Testing ten moments of four fermion modes

The c are fermion operators, and n = c†c. Does any state have these means?
  (a) ⟨n₁n₂⟩ = 0.2, ⟨n₁n₄⟩ = 0.05, ⟨n₂n₃⟩ = 0.45, ⟨n₃n₄⟩ = 0.2, ⟨n₁c†₂c₄⟩ = −0.1, ⟨n₂c†₁c₃⟩ = 0.3, ⟨n₃c†₂c₄⟩ = −0.3, ⟨n₄c†₁c₃⟩ = 0.1, ⟨c†₁c†₂c₄c₃⟩ = −0.2, ⟨c†₁c†₄c₃c₂⟩ = 0.15
  (b) ⟨n₁n₂⟩ = 0.8, ⟨n₁n₄⟩ = 0.05, ⟨n₂n₃⟩ = 0.05, ⟨n₃n₄⟩ = 0.05, ⟨n₁c†₂c₄⟩ = 0.2, ⟨n₂c†₁c₃⟩ = −0.2, ⟨n₃c†₂c₄⟩ = 0.05, ⟨n₄c†₁c₃⟩ = −0.05, ⟨c†₁c†₂c₄c₃⟩ = −0.2, ⟨c†₁c†₄c₃c₂⟩ = 0.05
  (c) ⟨n₁n₂⟩ = 0.32, ⟨n₁n₄⟩ = 0.02, ⟨n₂n₃⟩ = 0.32, ⟨n₃n₄⟩ = 0.2, ⟨n₁c†₂c₄⟩ = 0.08, ⟨n₂c†₁c₃⟩ = −0.32, ⟨n₃c†₂c₄⟩ = 0, ⟨n₄c†₁c₃⟩ = 0, ⟨c†₁c†₂c₄c₃⟩ = −0.2, ⟨c†₁c†₄c₃c₂⟩ = 0.08
  (d) ⟨n₁n₂⟩ = 0.05, ⟨n₁n₄⟩ = 0.05, ⟨n₂n₃⟩ = 0.45, ⟨n₃n₄⟩ = 0.2, ⟨n₁c†₂c₄⟩ = −0.05, ⟨n₂c†₁c₃⟩ = −0.15, ⟨n₃c†₂c₄⟩ = −0.3, ⟨n₄c†₁c₃⟩ = −0.1, ⟨c†₁c†₂c₄c₃⟩ = 0.1, ⟨c†₁c†₄c₃c₂⟩ = −0.15

(a) For A = x₁·c₂c₁ + x₂·c₄c₁ + x₃·c₃c₂ + x₄·c₄c₃ with real x, every state has ⟨A†A⟩ = xᵀMx ≥ 0 (the D condition). Here Mᵢⱼ is the real part of ⟨Oᵢ†Oⱼ⟩, for the operators O in A. The given means are real, so the adjoint of each operator has the same mean:
  M₁₁ = ⟨n₁n₂⟩; M₁₂ = ⟨n₁c†₂c₄⟩; M₁₃ = −⟨n₂c†₁c₃⟩; M₁₄ = ⟨c†₁c†₂c₄c₃⟩
  M₂₂ = ⟨n₁n₄⟩; M₂₃ = ⟨c†₁c†₄c₃c₂⟩; M₂₄ = ⟨n₄c†₁c₃⟩
  M₃₃ = ⟨n₂n₃⟩; M₃₄ = −⟨n₃c†₂c₄⟩
  M₄₄ = ⟨n₃n₄⟩
With the given numbers, M = [[0.2, −0.1, −0.3, −0.2], [−0.1, 0.05, 0.15, 0.1], [−0.3, 0.15, 0.45, 0.3], [−0.2, 0.1, 0.3, 0.2]]. No principal 2 × 2 minor is negative. Completing squares,
  20xᵀMx = (−2x₁ + x₂ + 3x₃ + 2x₄)².

No square has a negative coefficient, which proves nothing by itself. But the means are those of −2|1100⟩ + |1010⟩ + |1001⟩ + 3|0110⟩ + |0101⟩ + 2|0011⟩ (created in the order of the modes), of squared norm 20.

(b) With the given numbers, M = [[0.8, 0.2, 0.2, −0.2], [0.2, 0.05, 0.05, −0.05], [0.2, 0.05, 0.05, −0.05], [−0.2, −0.05, −0.05, 0.05]]. Completing squares,
  20xᵀMx = (4x₁ + x₂ + x₃ − x₄)².

The means pass, and are those of 4|1100⟩ + |1001⟩ + |0110⟩ + |0101⟩ − |0011⟩, of squared norm 20.

(c) With the given numbers, M = [[0.32, 0.08, 0.32, −0.2], [0.08, 0.02, 0.08, 0], [0.32, 0.08, 0.32, 0], [−0.2, 0, 0, 0.2]]. Completing squares,
  50xᵀMx = 10(−x₁ + x₄)² + (4x₁ + x₂ + 4x₃)² − 10x₁².

The squared forms are independent, so a negative coefficient makes xᵀMx negative for some x, and no state has these means. For example, A = c₂c₁ − c₃c₂ + c₄c₃ demands ⟨n₁n₂⟩ + ⟨n₂n₃⟩ + ⟨n₃n₄⟩ + 2⟨n₂c†₁c₃⟩ + 2⟨n₃c†₂c₄⟩ + 2⟨c†₁c†₂c₄c₃⟩ ≥ 0, but 0.32 + 0.32 + 0.2 + 2·(−0.32) + 2·(−0.2) = −0.2.

(d) With the given numbers, M = [[0.05, −0.05, 0.15, 0.1], [−0.05, 0.05, −0.15, −0.1], [0.15, −0.15, 0.45, 0.3], [0.1, −0.1, 0.3, 0.2]]. Completing squares,
  20xᵀMx = (x₁ − x₂ + 3x₃ + 2x₄)².

The means pass, and are those of |1100⟩ − |1010⟩ − |1001⟩ + 3|0110⟩ − 2|0101⟩ + 2|0011⟩, of squared norm 20.